Weighted Anderson clusters for the spin-(½, 1) Heisenberg cross-coupled ladder

Each cell n ∈ ℤ has spins aₙ and bₙ of lengths ½ and 1 (ħ = 1), and

H = Σₙ [aₙ·aₙ₊₁ + bₙ·bₙ₊₁ + 1.5 aₙ·bₙ + aₙ·bₙ₊₁ + bₙ·aₙ₊₁].

Bound the ground-state energy per cell, e, by sharing each coupling among its copies in a finite cluster, equally and then optimally.

Gaps come from the printed, rounded bounds.

If the translates of K add up to H, then e is at least K's lowest level. All bounds are verified and rounded outwards. On the consecutive sites a₁, b₁, a₂, b₂ (written a₁…b₂), equal shares give

K = a₁·a₂ + b₁·b₂ + (3/4) (a₁·b₁ + a₂·b₂) + a₁·b₂ + b₁·a₂.

For total spin 0, with a₁ + b₁ of length ½ or 3/2, the matrix is [[−9/4, 0], [0, −3]]. The sectors of K begin at −3 for total spin 0 (2 multiplets), −2 for 1 (4), 0 for 2 (3) and 3 for 3 (1). So e ≥ −3.

On b₁…b₃, equal shares give

K = a₂·a₃ + (1/2) (b₁·b₂ + b₂·b₃ + b₁·a₂ + b₂·a₃) + (3/4) (a₂·b₂ + a₃·b₃) + a₂·b₃.

For total spin 0, with b₁ + a₂ and b₁ + a₂ + b₂ of lengths (½, ½), (3/2, ½), (½, 3/2) or (3/2, 3/2), the matrix is [[−9/4, −√2/4, 0, 0], [−√2/4, −17/8, 0, 0], [0, 0, −3/4, −√5/4], [0, 0, −√5/4, −11/8]]. The sectors of K begin at −(35 + √33)/16 ≈ −2.547 for total spin 0 (4 multiplets), −2.451 for 1 (9), −1.560 for 2 (8), −0.181 for 3 (4) and 3 for 4 (1). So e ≥ −2.547.

The lowest multiplet has ⟨b₁·b₂⟩ = −1.94 and ⟨b₂·b₃⟩ = −0.51; ⟨a₂·b₂⟩ = 0.32 and ⟨a₃·b₃⟩ = −1.00; ⟨b₁·a₂⟩ = −0.38 and ⟨b₂·a₃⟩ = 0.13. To first order, moving part of a positive coupling to a copy with a higher mean raises the level, though the joint optimum need not follow this for every copy. Optimizing and rounding gives

K = a₂·a₃ + 0.45 b₁·b₂ + 0.55 b₂·b₃ + 0.8 a₂·b₂ + 0.7 a₃·b₃ + a₂·b₃ + 0.55 b₁·a₂ + 0.45 b₂·a₃.

For total spin 0, with b₁ + a₂ and b₁ + a₂ + b₂ of lengths (½, ½), (3/2, ½), (½, 3/2) or (3/2, 3/2), the matrix is [[−9/4, −13√2/60, −√2/30, 0], [−13√2/60, −59/30, 0, −√5/30], [−√2/30, 0, −109/120, −13√5/60], [0, −√5/30, −13√5/60, −11/8]]. The sectors of K begin at −2.450 for total spin 0, −2.447 for 1, −1.615 for 2, −0.286 for 3 and 3 for 4. So e ≥ −2.450. This cluster's −2.446 in the table below uses the shares before rounding.

Matrix-product states of bond dimension χ give e ≤ −1.787 (χ = 2), −2.024 (χ = 4), −2.069 (χ = 8), −2.075 (χ = 16), −2.077 (χ = 32) and −2.078 (χ = 48). For 9 of the 14 clusters tried, picked by their results, the table has the lower bound with equal shares, that level's total spin, and the bound with optimized shares. A gap is the distance to −2.078 as a fraction of |e| ≈ 2.078.

cluster | spins | states | equal shares | total spin | gap | optimized | gap | time
a₁…b₂ | 4 | 36 | −3 | 0 | 44% | −3 | 44% | 0.01 s
b₁…b₃ | 5 | 108 | −2.547 | 0 | 23% | −2.446 | 18% | 0.02 s
a₁…b₃ | 6 | 216 | −2.25 | degenerate | 8.3% | −2.25 | 8.3% | 0.02 s
b₁…b₄ | 7 | 648 | −2.396 | ½ | 15% | −2.25 | 8.3% | 0.2 s
a₁…b₄ | 8 | 1296 | −2.311 | 0 | 11% | −2.25001 | 8.3% | 0.5 s
a₁…a₅ | 9 | 2592 | −2.293 | ½ | 10% | −2.220 | 6.8% | 1 s
b₁…b₅ | 9 | 3888 | −2.370 | 0 | 14% | −2.189 | 5.3% | 1 s
a₁…b₅ | 10 | 7776 | −2.230 | degenerate | 7.3% | −2.149 | 3.4% | 3 s
b₁…a₆ | 10 | 7776 | −2.309 | ½ | 11% | −2.189 | 5.3% | 4 s

So −2.149 ≤ e ≤ −2.078. The lower bound comes from the row a₁…b₅, by a separate certificate that is not printed. On a₁…a₅ optimizing gains 0.073. With the rest kept equal, reweighting aₙ·aₙ₊₁, bₙ·bₙ₊₁, aₙ·bₙ₊₁ and bₙ·aₙ₊₁ alone recovers 69% of the unrounded gain; aₙ·bₙ alone, 10% (separate gains need not add up).

On a₁…b₅, the rounded shares below, listed from left to right, prove e ≥ −2.14901. This cluster's −2.149 in the table above uses the shares before rounding. At the optimum, some state of the lowest level gives all copies of a term one mean. The means are uncertified.

term | copies' means at equal shares (averaged over several lowest states) | new shares | common mean at the optimum | trial state
aₙ·aₙ₊₁ | −0.11, −0.32, −0.32, −0.11 | 0.17, 0.33, 0.33, 0.17 | −0.322 | −0.314
bₙ·bₙ₊₁ | −1.24, −1.27, −1.27, −1.24 | 0.17, 0.33, 0.33, 0.17 | −1.289 | −1.257
aₙ·bₙ | −0.25, 0.50, 0.50, 0.50, −0.25 | 0.16, 0.49, 0.22, 0.49, 0.14 | 0.500 | 0.500
aₙ·bₙ₊₁ | −0.22, −0.64, −0.64, −0.62 | 0.17, 0.33, 0.33, 0.17 | −0.644 | −0.628
bₙ·aₙ₊₁ | −0.62, −0.64, −0.64, −0.22 | 0.17, 0.33, 0.33, 0.17 | −0.644 | −0.628

Periodic rings have the uncertified energies per cell −2.2500 for 4 cells (below [−2.149, −2.078]), −1.8736 for 5 (above) and −2.1488 for 6 (inside).

With coupling J on aₙ·aₙ₊₁, bₙ·bₙ₊₁, aₙ·bₙ₊₁ and bₙ·aₙ₊₁, the cluster b₁…b₃ has these rounded best shares. The upper bounds use χ ≤ 16.

J | equal-share bound | shares of bₙ·bₙ₊₁ | aₙ·bₙ | bₙ·aₙ₊₁ | e ≥ | e ≤
0.25 | −1.643 | 0.1, 0.15 | 1.3, 0.2 | 0.1, 0.15 | −1.633 | −1.610
0.5 | −1.792 | 0.2, 0.3 | 1.3, 0.2 | 0.2, 0.3 | −1.767 | −1.721
1.5 | −4.040 | 0.725, 0.775 | 0.52, 0.98 | 0.89, 0.61 | −4.023 | −3.488
2 | −5.631 | 0.99, 1.01 | 0.22, 1.28 | 1.21, 0.79 | −5.606 | −4.901